A gap by homotopy, when a simple bound is too crude: 6 electrons in 5 orbitals of triplet alanine

Triplet alanine (C₃H₇NO₂, SMILES CC(N)C(=O)O, with its heavy atoms numbered from the left). Bond lengths in Å: C2–C4 1.70. We keep 6 electrons in 5 localized ROHF/6-31G* orbitals of the triplet, and freeze the other 42. Filled in the mean field: 1 = sp(O5), 2 = σ(C2–C4). Half filled: 3 = p(O5), 4 = sp(C4). Empty: 5 = σ*(C2–C4).
H = Σ h_pq E_pq + ½ Σ (pq|rs) (E_pq E_rs − δ_qr E_ps), where E_pq = a†_p↑ a_q↑ + a†_p↓ a_q↓. It is defined by these rounded integrals, in millihartree, with h_pq = h_qp and (pq|rs) = (qp|rs) = (rs|pq). Any others are small, and are set to zero.
h11 = −3360, h22 = −2644, h33 = −2847, h44 = −2180, h55 = −1742, h12 = −10, h13 = 36, h14 = −10, h15 = −10, h23 = 250, h24 = −38, h25 = 222, h34 = −43, h35 = 174, h45 = −46
(11|11) = 886, (11|22) = 305, (11|33) = 675, (11|44) = 331, (11|55) = 274, (22|22) = 611, (22|33) = 369, (22|44) = 436, (22|55) = 560, (33|33) = 673, (33|44) = 357, (33|55) = 334, (44|44) = 564, (44|55) = 417, (55|55) = 572
(12|12) = 8, (13|13) = 99, (14|14) = 18, (15|15) = 6, (23|23) = 67, (24|24) = 36, (25|25) = 131, (34|34) = 7, (35|35) = 30, (45|45) = 32
(11|12) = 11, (11|13) = −1, (11|14) = 28, (11|15) = −4, (11|23) = −126, (11|24) = −1, (11|25) = −21, (11|34) = 5, (11|35) = −83, (11|45) = 26, (22|12) = −8, (22|13) = −17, (22|14) = −5, (22|15) = 10, (22|23) = 73, (22|24) = −7, (22|25) = −46, (22|34) = −5, (22|35) = 5, (22|45) = −26, (33|12) = 4, (33|13) = −1, (33|14) = 10, (33|23) = −109, (33|24) = −4, (33|25) = −24, (33|34) = 5, (33|35) = −70, (33|45) = 18, (44|12) = −6, (44|13) = −2, (44|14) = −20, (44|15) = −1, (44|23) = 11, (44|24) = 52, (44|25) = −94, (44|34) = 10, (44|35) = −28, (44|45) = 17, (55|12) = −7, (55|13) = −12, (55|14) = −5, (55|15) = 7, (55|23) = 75, (55|24) = −19, (55|25) = −13, (55|34) = −9, (55|35) = 21, (55|45) = −23
(12|13) = −25, (12|14) = 1, (12|15) = 4, (12|23) = −4, (12|24) = −1, (12|25) = 5, (12|34) = 1, (12|35) = −1, (13|15) = −20, (13|23) = −2, (13|24) = 2, (13|25) = −1, (13|34) = −2, (13|45) = 4, (14|15) = 3, (14|23) = −4, (14|24) = −6, (14|25) = 4, (14|35) = −2, (15|23) = 2, (15|24) = −1, (15|25) = −2, (15|45) = −2, (23|24) = −5, (23|25) = 11, (23|34) = −5, (23|35) = 30, (23|45) = −20, (24|25) = −27, (24|34) = 7, (24|35) = −11, (24|45) = −7, (25|34) = −10, (25|35) = 43, (25|45) = −30, (34|35) = −4, (35|45) = −15

The aim is a proved window on the lowest triplet level, starting from an operator below H whose levels can be written down. The exact low levels and their states were computed first, by diagonalization. No proof relies on them, but they were used to pose the problem, and help to choose where to start, which bounds to try or keep and when to stop. A ket such as |2uudu⟩ is the normalized, spin-adapted configuration with those occupations n1, n2, …, where u and d are single electrons that raise and lower the running spin by ½ (Condon–Shortley phases, creators in orbital order). Numbers are shown rounded, so 0.00 need not be exactly zero, and bounds are rounded outwards. Any number whose inputs aren't all shown comes from unrounded values, and a list of the lowest or largest may stop within a tie.

Setting up
E₁ ≤ E₂ ≤ … are the levels of H on the 45 triplet configurations of 6 electrons.
Measure energies from ⟨22uu0|H|22uu0⟩ = −10582. The mean field of |22uu0⟩, F_pq = h_pq + Σ_r n_r [(pq|rr) − ½(pr|rq)], has F11 = −924.5, F22 = −677.5, F33 = −235, F44 = −64.5, F55 = 509, F14 = 10, F23 = 49, F24 = −23.5, F34 = −30.5 and F35 = −36, with the rest at most 6.5 in size.
The lowest diagonal energies:
  |22uu0⟩ at 0
  ⟨u22u0|H|u22u0⟩ = F33 − F11 + ½(33|33) − (11|33) + ½(13|13) − ½(14|14) + ½(34|34) = −235 + 924.5 + ½·673 − 675 + ½·99 − ½·18 + ½·7 = 395 (sp(O5) → p(O5))
  ⟨2u2u0|H|2u2u0⟩ = F33 − F22 + ½(33|33) − (22|33) + ½(23|23) − ½(24|24) + ½(34|34) = −235 + 677.5 + ½·673 − 369 + ½·67 − ½·36 + ½·7 = 429 (σ → p(O5))
  ⟨22u0u|H|22u0u⟩ = F55 − F44 + ½(44|44) − (44|55) + ½(34|34) − ½(35|35) + ½(45|45) = 509 + 64.5 + ½·564 − 417 + ½·7 − ½·30 + ½·32 = 443 (sp(C4) → σ*)
  |2uu20⟩ at 447, |2uudu⟩ at 657

A trial state for E₁
Let ψ be the normalized lowest state in a trial space of selected configurations, with the mean μ (an upper bound), the residual r = (H − μ)ψ and the variance σ² = |r|². Select |22uu0⟩. Then μ = 0.0 and σ² = 23100. Adding a configuration f, with residual r and Δ = H_ff − μ, should lower μ by the second-order gain √(Δ²/4 + r²) − Δ/2 ≈ r²/Δ. Each addition cancels its share of σ², but brings new residuals.
Candidates to add:
  |2uduu⟩: r = −29, Δ = 780, gain 1.1, share 4%
  |2uu02⟩: r = −30, Δ = 1211, gain 0.74, share 4%
  |2u0u2⟩ (σ p(O5) → σ*²): r = −43, Δ = 1533, gain 1.2, share 8%
  |20uu2⟩ (σ² → σ*²): r = 131, Δ = 1578, gain 11, share 74%
Add |2uduu⟩, |2u0u2⟩ and |20uu2⟩, the best three of these for μ. Then μ = −14.0 and σ² = 3930. Choosing by share gives μ = −13.7, σ² = 3690. If the first level is E and the second is at least β > μ, then ⟨(H − E)(H − β)⟩ ≥ 0 gives Temple's bound E ≥ μ − σ²/(β − μ), whose last term is the loss.

Dropping every square
For any occupations ν, put ρ_pp = n_p − ν_p and, for p < q, ρ_pq = E_pq + E_qp. With a and b running over these pairs, H = c + Σ u_a ρ_a + W, where W = ½ Σ (a|b) ρ_a ρ_b and u_pq = h_pq + Σ_r [ν_r (pq|rr) − ½(pr|rq)]. Any part of W with a positive definite matrix is a sum of squares and can be dropped, as in Onsager's argument.
Take ν from |22uu0⟩, so that u_pq = F_pq + ½ Σ_r (ν_r − 1)(pr|rq):
  u11 = −924.5 + ½(886 + 8 − 6) = −480.5
  u22 = −677.5 + ½(8 + 611 − 131) = −433.5
  u33 = −235 + ½(99 + 67 − 30) = −167
  u44 = −64.5 + ½(18 + 36 − 32) = −53.5
  u55 = 509 + ½(6 + 131 − 572) = 291.5
  u12 = −2.5, u14 = 24.5, u15 = −3, u23 = 51.5, u24 = −11.5, u25 = −14, u34 = −25.5, u35 = −51, u45 = 6
There W has the mean ½ Σ (pq|pq)⟨ρ_pq²⟩ = ½·99 + ½·18 + 6 + ½·67 + ½·36 + 131 + ½·30 + ½·32 = 278, so c = −278. The matrix (a|b) is positive definite, by an exact check, so W ≥ 0. That leaves the one-electron operator 1770.5 + Σ u_pq E_pq. Rotating the orbitals to diagonalize u turns its diagonal into −482.0, −443.1, −169.4, −46.3 and 297.9. The lowest fillings in this sector:
  22110, one triplet: 1770.5 − 2·482.0 − 2·443.14 − 169.4 − 46.3 = −295.5
  21210, one triplet: −295.5 + 443.1 − 169.4 = −21.8
  12210, one triplet: −295.5 + 482.0 − 169.4 = 17.1
  22101, one triplet: −295.54 + 46.316 + 297.875 = 48.65
  21120, one triplet: −295.5 + 443.1 − 46.3 = 101.3
  12120, one triplet: −295.5 + 482.0 − 46.3 = 140.2
So E₁ ≥ −296, E₂ ≥ −22, E₄ ≥ 48 and E₅ ≥ 101. With β = −22, which isn't above μ, there's no bound yet.

Putting the squares back gradually
Call that one-electron operator B. As V = H − B ≥ 0, every level of H(s) = B + sV rises with s. So start from a level of B that is high enough, and raise s, so that the level below rises towards it. A lower bound on that level there holds for all larger s, which leaves one level fewer to follow (Goerisch's and Plum's homotopy).
The eigenvalues θ₁ ≤ θ₂ ≤ … of H in a trial space of selected configurations (Ritz values) bound the levels from above. Their unit vectors φ_k, with the largest coefficient positive, have residuals r_k = (H − θ_k)φ_k outside that space. Lehmann's bound is Temple's for m states at once. If level m + 1 is at least β > θ_m, then levels 1 to m are at least the eigenvalues, in order, of the matrix L_kl = θ_k δ_kl − r_k·r_l/√((β − θ_k)(β − θ_l)). For every s, select the 37 configurations with at most two electrons moved from |22uu0⟩. Each bound is L's top eigenvalue. At each stage, scan all the remaining s up to 1, in steps of 0.02, and take the one with the highest bound plus 15s, which favours long steps. The rows show that s, up to two others near it and the one nearest the estimate. The homotopy was run from each of B's levels 3 to 8. The run below was picked, among those of at most four stages that raise s at least twice, for a wide gap at a low cost.
At s = 0, θ₄ = 49 belongs to 0.96|22u0u⟩ + 0.20|220uu⟩ + …, in which ⟨V⟩ = 375. So it should reach β = 101 near s = 52/375 = 0.14. From the scan:
  s = 0.08: θ₄ = 78.6, L44 = 78.62 − 1.26/22.4 = 78.6, level 4 ≥ 78
  s = 0.12: θ₄ = 93.6, L44 = 93.57 − 1.36/7.43 = 93.4, level 4 ≥ 93
  s = 0.14: θ₄ = 101.0, too far
Take s = 0.12, so E₄ ≥ 93.
At s = 0.12, θ₃ = 65 belongs to 0.97|u22u0⟩ − 0.18|u2u20⟩ + …, in which ⟨V⟩ = 390. So it should reach β = 93 near s = 0.12 + 28/390 = 0.19. From the scan:
  s = 0.12: θ₃ = 64.7, L33 = 64.65 − 258/28.35 = 55.5, level 3 ≥ 55
  s = 0.2: θ₃ = 95.6, too far
Take s = 0.12, so E₃ ≥ 55.
At s = 0.12, θ₂ = 27 belongs to 0.94|2u2u0⟩ − 0.22|2uu20⟩ + …, in which ⟨V⟩ = 400. So it should reach β = 55 near s = 0.12 + 28/400 = 0.19. From the scan:
  s = 0.12: θ₂ = 26.9, L22 = 26.9 − 8.27/28.1 = 26.6, level 2 ≥ 26
  s = 0.18: θ₂ = 50.7, L22 = 50.73 − 14.6/4.27 = 47.3, level 2 ≥ 47
  s = 0.2: θ₂ = 58.6, too far
Take s = 0.18, so E₂ ≥ 47.

Closing the window on E₁
With β = 47, E₁ ≥ −14.0 − 3930/61.0 = −79. From here, aim for a window of at most 2 on E₁.

Improving the trial state for E₁
The largest |r| are 35 on |2uu02⟩, 29 on |20u2u⟩ and 21 on |2u20u⟩. Totals above each cut:
  above 20: three configurations, gain 2.3, share 64%
  above 10: eight configurations, gain 3.3, share 92%
  above 5: 12 configurations, gain 3.5, share 97%
  above 3: 16 configurations, gain 3.6, share 99%
This step's goal is to bring the window on E₁ below 1.8. Of the cuts on |r| that were tried (30, 20, 10 and 5), take the highest that meets the goal. Add all above 5, which takes the trial space from four to 16 configurations. Then μ = −17.71 and σ² = 95.1. So E₁ ≥ −17.715 − 95.1/64.7 = −19.19.

Result
So E₁ lies in [−19.19, −17.71], a window of 1.48. Diagonalization gives E₁ = −17.799 and E₂ = 332 (computed).

A second case: 6 electrons in a singlet, with the same Hamiltonian

The aim is a proved window on the lowest singlet level, starting from an operator below H whose levels can be written down. Again the exact levels and states were used to pose the problem, and help to choose where to start, which bounds to try or keep and when to stop.

Setting up
E₁ ≤ E₂ ≤ … are the levels of H on the 50 singlet configurations of 6 electrons.
Measure energies from ⟨22ud0|H|22ud0⟩ = −10568. The mean field of |22ud0⟩ has F11 = −924.5, F22 = −677.5, F33 = −235, F44 = −64.5, F55 = 509, F14 = 10, F23 = 49, F24 = −23.5, F34 = −30.5 and F35 = −36, with the rest at most 6.5 in size.
The lowest diagonal energies:
  |22ud0⟩ at 0
  ⟨22200|H|22200⟩ = F33 − F44 + ½(33|33) + ½(44|44) − (33|44) − (34|34) = −235 + 64.5 + ½·673 + ½·564 − 357 − 7 = 84 (sp(C4) → p(O5))
  ⟨u22d0|H|u22d0⟩ = F33 − F11 + ½(33|33) − (11|33) + ½(13|13) + 1.5(14|14) − 1.5(34|34) = −235 + 924.5 + ½·673 − 675 + ½·99 + 1.5·18 − 1.5·7 = 417 (sp(O5) → p(O5))
  |22020⟩ at 425, |2u2d0⟩ at 487, |22u0d⟩ at 489

A trial state for E₁
Select |22ud0⟩. Then μ = 0.0 and σ² = 28100.
Candidates to add:
  |22200⟩: r = −47, Δ = 84, gain 21, share 8%
  |22020⟩: r = −40, Δ = 425, gain 3.7, share 6%
  |2udud⟩: r = 39, Δ = 830, gain 1.8, share 5%
  |2u0d2⟩: r = −43, Δ = 1591, gain 1.2, share 7%
  |20ud2⟩ (σ² → σ*²): r = 131, Δ = 1578, gain 11, share 61%
Add |22200⟩, |2udud⟩ and |20ud2⟩, the best three of these for μ. Then μ = −32.55 and σ² = 12600. Choosing by gain gives μ = −32.3, σ² = 12800. Choosing by share gives μ = −31.4, σ² = 11600.

Dropping every square
Take ν from |22ud0⟩, so that u_pq = F_pq + ½ Σ_r (ν_r − 1)(pr|rq):
  u11 = −924.5 + ½(886 + 8 − 6) = −480.5
  u22 = −677.5 + ½(8 + 611 − 131) = −433.5
  u33 = −235 + ½(99 + 67 − 30) = −167
  u44 = −64.5 + ½(18 + 36 − 32) = −53.5
  u55 = 509 + ½(6 + 131 − 572) = 291.5
  u12 = −2.5, u14 = 24.5, u15 = −3, u23 = 51.5, u24 = −11.5, u25 = −14, u34 = −25.5, u35 = −51, u45 = 6
There W has the mean ½ Σ (pq|pq)⟨ρ_pq²⟩ = ½·99 + ½·18 + 6 + ½·67 + ½·36 + 131 + 2·7 + ½·30 + ½·32 = 292, so c = −292. The matrix (a|b) is positive definite, by an exact check, so W ≥ 0. That leaves the one-electron operator 1756.5 + Σ u_pq E_pq. Rotating the orbitals to diagonalize u turns its diagonal into −482.0, −443.1, −169.4, −46.3 and 297.9. The lowest fillings in this sector:
  22200, one singlet: 1756.5 − 2·482.0 − 2·443.14 − 2·169.4 = −432.6
  22110, one singlet: −432.6 + 169.4 − 46.3 = −309.5
  22020, one singlet: −432.62 + 2·169.4 − 2·46.32 = −186.5
  21210, one singlet: −432.6 + 443.1 − 46.3 = −35.8
  12210, one singlet: −432.6 + 482.0 − 46.3 = 3.1
  22101, one singlet: −432.62 + 169.39 + 297.88 = 34.65
  21120, one singlet: −432.6 + 443.1 + 169.4 − 2·46.3 = 87.3
So E₁ ≥ −433, E₂ ≥ −310, E₅ ≥ 3 and E₆ ≥ 34. With β = −310, which isn't above μ, there's no bound yet.

Putting the squares back gradually
For every s, select the 49 configurations with at most three electrons moved from |22ud0⟩. The homotopy was run from each of B's levels 3 to 8, in each of two trial spaces. The run below was picked, among those of at most four stages that raise s at least twice, for a wide gap at a low cost. A run with more stages reached β = 56 (computed).
At s = 0, θ₅ = 3 belongs to 0.96|u22d0⟩ − 0.21|u2d20⟩ + …, in which ⟨V⟩ = 457. So it should reach β = 34 near s = 31/457 = 0.07. From the scan:
  s = 0: θ₅ = 3.1, L55 = 3.1 − 0.0149/30.9 = 3.1, level 5 ≥ 3
  s = 0.06: θ₅ = 30.1, L55 = 30.056 − 0.243/3.94 = 29.99, level 5 ≥ 29
  s = 0.08: θ₅ = 38.9, too far
Take s = 0.06, so E₅ ≥ 29.
At s = 0.06, θ₄ = −6 belongs to 0.95|2u2d0⟩ − 0.18|2ud20⟩ + …, in which ⟨V⟩ = 497. So it should reach β = 29 near s = 0.06 + 35/497 = 0.13. From the scan:
  s = 0.1: θ₄ = 13.9, L44 = 13.9 − 0.00547/15.1 = 13.9, level 4 ≥ 13
  s = 0.12: θ₄ = 23.8, L44 = 23.82 − 0.00843/5.18 = 23.8, level 4 ≥ 23
  s = 0.14: θ₄ = 33.7, too far
Take s = 0.12, so E₄ ≥ 23.
At s = 0.12, θ₃ = −122 belongs to 0.92|22020⟩ − 0.28|2ud20⟩ + …, in which ⟨V⟩ = 526. So it should reach β = 23 near s = 0.12 + 145/526 = 0.40. From the scan:
  s = 0.28: θ₃ = −39.9, L33 = −39.9 − 2.79/62.9 = −39.9, level 3 ≥ −40
  s = 0.36: θ₃ = 0.0, L33 = 0.0 − 6.96/23.0 = −0.3, level 3 ≥ −1
  s = 0.4: θ₃ = 19.6, L33 = 19.62 − 10.1/3.38 = 16.6, level 3 ≥ 16
Take s = 0.4, so E₃ ≥ 16.
At s = 0.4, θ₂ = −163.3 belongs to 0.83|22ud0⟩ − 0.51|22200⟩ + …, in which ⟨V⟩ = 355. So it should reach β = 16 near s = 0.4 + 179.3/355 = 0.91. From the scan:
  s = 0.76: θ₂ = −33.7, L22 = −33.7 − 0.0699/49.7 = −33.7, level 2 ≥ −34
  s = 0.8: θ₂ = −18.8, L22 = −18.85 − 0.215/34.85 = −18.9, level 2 ≥ −19
  s = 0.88: θ₂ = 11.2, L22 = 11.16 − 0.856/4.84 = 10.98, level 2 ≥ 10
  s = 0.9: θ₂ = 18.7, too far
Take s = 0.88, so E₂ ≥ 10.

Closing the window on E₁
With β = 10, E₁ ≥ −32.55 − 12630/42.55 = −330. From here, aim for a window of at most 2 on E₁.

Improving the trial state for E₁
The largest |r| are 55 on |20202⟩, 50 on |2u0d2⟩ and 36 on |22u0d⟩. Totals above each cut:
  above 30: four configurations, gain 8.0, share 62%
  above 20: nine configurations, gain 11, share 87%
  above 10: 15 configurations, gain 13, share 97%
  above 5: 20 configurations, gain 13, share 99.3%
This step's goal is to bring the window on E₁ below 1.8. Of the cuts on |r| that were tried (50, 30, 20, 10 and 5), take the highest that meets the goal. Add all above 5, and then any whose new residuals are above it, which takes the trial space from four to 28 configurations. Then μ = −47.05 and σ² = 99.7. So E₁ ≥ −47.054 − 99.7/57.1 = −48.81.

Result
So E₁ lies in [−48.81, −47.05], a window of 1.76. Diagonalization gives E₁ = −47.108 and E₂ = 57 (computed).